A semiclassical series with a proved remainder for a deep well on the line

(a) A particle on the line has H = −d²/dx² + V with V = g²F² and F = e^x + 3 − 4e^(−x) (ħ²/2m = 1). E₀ is its lowest energy. Enclose E₀ for every g > 0.
(b) As in (a), with F = 3e^x + 1 − 4e^(−x).
(c) As in (a), with F = e^x − e^(−x).

Bounds are rounded outwards (lower ones down, upper ones up). Percentage gaps come from the rounded numbers as printed.

(a) Put y = e^(−x) > 0, so that y′ = −y.

If exp(−∫W) decays, E₀ lies between the extremes of the local energy U = V + W′ − W². With W = gF + W₁, U = g(F′ − 2FW₁) + A, where A = W₁′ − W₁². F grows while the corrections stay bounded, so the decay is assured.

Here F′ = 4y + 1/y, which is 5 where F = 0. W₁ = −(4y − 1)/(2(4y + 1)) makes the bracket equal to that everywhere, and A = −(16y² − 24y + 1)/(4(4y + 1)²). Now
  (4y + 1)²(4A + 1) = 32y ≥ 0
  (4y + 1)²(1 − 4A) = 32y² − 16y + 2 = 32(y − 1/4)² ≥ 0
so 5g − 1/4 ≤ E₀ ≤ 5g + 1/4.

Next add W₂/g, with W₂ = (A − 7/100)/(2F) = 4y(16y − 1)/(25(4y + 1)³). Then U = 5g + 7/100 + B/g − W₂²/g², where B = W₂′ − 2W₁W₂ = 8y(64y² − 30y + 1)/(25(4y + 1)⁴). Now
  (4y + 1)⁴((25/8)B + 1/20) = 64y⁴/5 + 384y³/5 − 126y²/5 + 9y/5 + 1/20 = (y − 1/6)²(64y²/5 + 1216y/15 + 22/15) + y/27 + 1/108 ≥ 0
  (4y + 1)⁴(1/16 − (25/8)B) = 16y⁴ − 48y³ + 36y² + 1/16 = 16y²(y − 3/2)² + 1/16 ≥ 0
  (4y + 1)⁶(1/2000 − W₂²) = 256y⁶/125 + 384y⁵/125 − 2896y⁴/625 + 912y³/625 + 59y²/625 + 3y/250 + 1/2000 = (y − 1/2)²[(y − 1/8)²(256y²/125 + 704y/125 + 16/125) + 764y²/625] + 61y³/625 + 387y²/2500 ≥ 0
so 5g + 7/100 − 2/(125g) − 1/(2000g²) ≤ E₀ ≤ 5g + 7/100 + 1/(50g).

At three couplings, the last bounds on E₀ and their gap as a share of the energy itself are
g | lower | upper | numerical (uncertified) | gap
1/4 | 1.248 | 1.400 | 1.359 | 11%
1 | 5.053 | 5.090 | 5.085 | 0.73%
4 | 20.0659 | 20.0750 | 20.0743 | 0.045%

(b) Here F′ = 4y + 3/y, which is 7 where F = 0. W₁ = −(4y − 3)/(2(4y + 3)) makes the bracket equal to that everywhere, and A = −(16y² − 72y + 9)/(4(4y + 3)²). Now
  (4y + 3)²(4A + 1) = 96y ≥ 0
  (4y + 3)²(1 − 4A) = 32y² − 48y + 18 = 32(y − 3/4)² ≥ 0
so 7g − 1/4 ≤ E₀ ≤ 7g + 1/4.

At three couplings, the last bounds on E₀ and their gap as a share of the energy itself are
g | lower | upper | numerical (uncertified) | gap
1/8 | 0.62 | 1.13 | 1.08 | 47%
1/2 | 3.25 | 3.75 | 3.73 | 13%
2 | 13.75 | 14.25 | 14.24 | 3.5%

(c) Here F′ = y + 1/y, which is 2 where F = 0. W₁ = −(y − 1)/(2(y + 1)) makes the bracket equal to that everywhere, and A = −(y² − 6y + 1)/(4(y + 1)²). Now
  (y + 1)²(4A + 1) = 8y ≥ 0
  (y + 1)²(1 − 4A) = 2y² − 4y + 2 = 2(y − 1)² ≥ 0
so 2g − 1/4 ≤ E₀ ≤ 2g + 1/4.

Next add W₂/g, with W₂ = (A − 1/4)/(2F) = y(y − 1)/(4(y + 1)³). Then U = 2g + 1/4 + B/g − W₂²/g², where B = W₂′ − 2W₁W₂ = y(y² − 3y + 1)/(2(y + 1)⁴). Now
  (y + 1)⁴(2B + 1/16) = y⁴/16 + 5y³/4 − 21y²/8 + 5y/4 + 1/16 = (y − 1)²(y²/16 + 11y/8 + 1/16) ≥ 0
  (y + 1)⁴(1/20 − 2B) = y⁴/20 − 4y³/5 + 33y²/10 − 4y/5 + 1/20 = (1/20)(y² − 8y + 1)² ≥ 0
  (y + 1)⁶(1/1000 − W₂²) = y⁶/1000 + 3y⁵/500 − 19y⁴/400 + 29y³/200 − 19y²/400 + 3y/500 + 1/1000 = (y − 1/3)²[(y − 3)²(y²/1000 + 19y/1500 + 1/1000) + 137y²/6000] + 101y³/13500 + 137y²/6750 ≥ 0
so 2g + 1/4 − 1/(32g) − 1/(1000g²) ≤ E₀ ≤ 2g + 1/4 + 1/(40g).

The earlier formula gives the better upper bound at g = 1/2, 2 and 8. At three couplings, the best bounds on E₀ and their gap as a share of the energy itself are
g | lower | upper | numerical (uncertified) | gap
1/2 | 1.183 | 1.250 | 1.211 | 5.5%
2 | 4.2341 | 4.2500 | 4.2367 | 0.38%
8 | 16.2460 | 16.2500 | 16.2463 | 0.025%